Lehmann's bounds on three ¹Σ⁺ levels of Li₂H₂⁶⁺ (line with spacings R, 3R/2 and R, R = 1.25 bohr)

Two electrons move in the continuum around fixed nuclei: Li(1), Li(2), H(1) and H(2) lie on a line in that order, with spacings R, 3R/2 and R, where R = 1.25. In atomic units Ĥ = h₁ + h₂ + 1/r₁₂, with h = −∇²/2 − 3/r_Li(1) − 3/r_Li(2) − 1/r_H(1) − 1/r_H(2). Energies omit the nuclear repulsion, 1/1.25 + 9/1.25 + 3/1.875 + 2·3/3.125 + 3/4.375 ≈ 12.206. The point group is C∞v, of whose rotations about the z axis only multiples of 45° are used to sort the states. In the sector ¹Σ⁺ (totally symmetric), the levels are E₀ ≤ E₁ ≤ …, with each multiplet counted once. Enclose the lowest few together.

Energy bounds are rounded outwards (lower ones and ρ down, upper ones up), and certified gaps are rounded up. Heights above E₀ and their percentages come from the printed bounds.

The states of h below −1.35 are counted by the eigenvalues above 1 of its Birman–Schwinger kernel. Expanding that in 2024 Sturmians, with a bound on the rest, shows that eigenvalue number 34 is at most 0.989, so there are only 33: 11×σ + 7×π + 3×δ + φ. Gaussian orbitals |i⟩ approximate those, and 4×σ + 2×π more allow for correlation. Bounds on their residuals prove h ≥ Σ eᵢ|i⟩⟨i| − 1.35(1 − P), where P projects on all 41. These are the main ones used below, with their radius about the centre of charge, their mean inverse distance from each kind of centre (which shows where they sit) and their e:

orbital | √⟨r²⟩ | ⟨1/r_Li(1)⟩ | ⟨1/r_Li(2)⟩ | ⟨1/r_H(1)⟩ | ⟨1/r_H(2)⟩ | e
1σ | 0.967 | 1.60 | 2.20 | 0.45 | 0.28 | −8.108
2σ | 1.24 | 2.31 | 1.75 | 0.41 | 0.27 | −7.009
3σ | 1.67 | 0.46 | 0.78 | 1.15 | 0.58 | −3.815
4σ | 1.8 | 0.84 | 0.87 | 0.40 | 0.28 | −3.213
5σ | 2.2 | 0.75 | 0.72 | 0.66 | 0.58 | −3.029
6σ | 2.5 | 0.65 | 0.58 | 0.52 | 0.59 | −2.722

Without repulsion a configuration has its bare energy, the sum of its e. A state with an electron outside P is only known to lie above −8.108 − 1.35 = −9.458, a ceiling on every bound from these orbitals. Bazley's projection restores part of the repulsion: by Cauchy–Schwarz, 1/r₁₂ is at least the operator that is (Q r₁₂ Q)⁻¹ on a set Q of configurations and 0 elsewhere, so that replacement lowers every level.

Alone in Q, a configuration is lifted by 1/⟨r₁₂⟩, which is less than its true ⟨1/r₁₂⟩, while the others stay at their bare energies. The lowest few are:

sector | configuration | bare | ⟨r₁₂⟩ | bare + 1/⟨r₁₂⟩ | ⟨1/r₁₂⟩
¹Σ⁺ | (1σ)² | −8.108 − 8.108 = −16.216 | 0.9442 | −15.16 | 1.46
¹Σ⁺ | 1σ 2σ | −8.108 − 7.009 = −15.117 | 0.7384 | −13.76 | 1.88
¹Σ⁺ | (2σ)² | −7.009 − 7.009 = −14.018 | 1.056 | −13.07 | 1.44
¹Σ⁺ | 1σ 3σ | −8.108 − 3.815 = −11.923 | 2.062 | −11.44 | 0.661
¹Σ⁺ | 1σ 4σ | −8.108 − 3.213 = −11.321 | 1.659 | −10.72 | 0.809
¹Σ⁺ | 1σ 5σ | −8.108 − 3.029 = −11.137 | 2.113 | −10.66 | 0.763
¹Σ⁺ | 1σ 6σ | −8.108 − 2.722 = −10.830 | 2.448 | −10.42 | 0.570

That projection supplies a ρ ≤ Eₙ. Take the lowest n Ritz functions ψ of K correlated Gaussians, with upper bounds λ and residuals r = (Ĥ − λ)ψ. If their matrix of (Ĥ − x)(Ĥ − ρ) has k negative eigenvalues, then at least k levels lie between x and ρ, so Eₙ₋ₖ > x. That is Lehmann's bound. Even with half its kinetic energy, h is certified to stay above −14.2. So with T the electrons' kinetic energy and any s > 0, Ĥ + c ≥ (T + s)/2 for c = 28.4 + s/2. Dividing the product by Ĥ + c gives a weighted bound, in which (ρ + c)μ takes the place of ‖r‖² when x is near λ, for a certified μ ≥ 2⟨r|(T + s)⁻¹|r⟩. For comparison, "one by one" estimates the gap from applying that to single functions from the top down, each taking as its ρ the better of the result for the level above and Bazley's bound on it.

¹Σ⁺ has 15·16/2 (σ⊗σ) + 9·10/2 (π⊗π) + 3·4/2 (δ⊗δ) + 1·2/2 (φ⊗φ) = 172 configurations. With Q made from the lowest orbitals:

orbitals | size of Q | E₀ ≥ | E₁ ≥ | E₂ ≥ | E₃ ≥
1 | 1 | −15.157 | −15.117 | −14.018 | −11.923
2 | 3 | −15.101 | −13.730 | −12.896 | −11.923
4 | 4 | −15.094 | −13.730 | −12.894 | −11.923
5 | 7 | −15.085 | −13.724 | −12.886 | −11.414
7 | 16 | −15.068 | −13.692 | −12.855 | −11.400
12 | 25 | −15.065 | −13.667 | −12.836 | −11.392
18 | 47 | −15.055 | −13.659 | −12.824 | −11.385
33 | 101 | −15.052 | −13.643 | −12.811 | −11.383
37 | 134 | −15.020 | −13.627 | −12.788 | −11.375
41 | 172 | −15.002 | −13.525 | −12.704 | −11.367

Take n = 3, ρ = −11.367, s = 5 and c = 30.9. In brackets is each Ritz value's gap to its weighted lower bound, with both rounded outwards:

K | λ₀ | λ₁ | λ₂ | seconds
12 | −14.841 (0.736) | −13.238 (1.989) | −12.428 (2.363) | 0.6
24 | −14.890 (0.253) | −13.306 (0.466) | −12.507 (0.740) | 1.3
48 | −14.907 (0.034) | −13.324 (0.086) | −12.525 (0.160) | 3.5
96 | −14.9098 (0.0045) | −13.3278 (0.0099) | −12.529 (0.019) | 10
192 | −14.91014 (0.00045) | −13.3282 (0.0011) | −12.5294 (0.0020) | 36
384 | −14.910173 (0.000045) | −13.32826 (0.00012) | −12.52947 (0.00022) | 140

At K = 384, the certified gaps compare with the estimates from the matrix's diagonal alone:

level | ‖r‖²/(ρ − λ) | unweighted gap | μ(ρ + c)/(ρ − λ) | weighted gap | one by one
E₀ | 0.639/3.543173 ≈ 0.18 | 0.19 | 7.89×10⁻⁶·19.533/3.543173 ≈ 4.3×10⁻⁵ | 0.000045 | 8.8×10⁻⁵
E₁ | 0.650/1.96126 ≈ 0.33 | 0.34 | 1.12×10⁻⁵·19.533/1.96126 ≈ 0.00011 | 0.00012 | 0.00026
E₂ | 0.754/1.16247 ≈ 0.65 | 0.65 | 1.25×10⁻⁵·19.533/1.16247 ≈ 0.00021 | 0.00022 | 0.00021

level | leading configurations (uncertified) | best enclosure | height above E₀
E₀ | (1σ)² 93% | [−14.910218, −14.910173] | —
E₁ | 1σ 2σ 93% | [−13.32838, −13.32826] | [1.581793, 1.581958] (±0.0052%)
E₂ | (2σ)² 90% | [−12.52969, −12.52947] | [2.380483, 2.380748] (±0.0056%)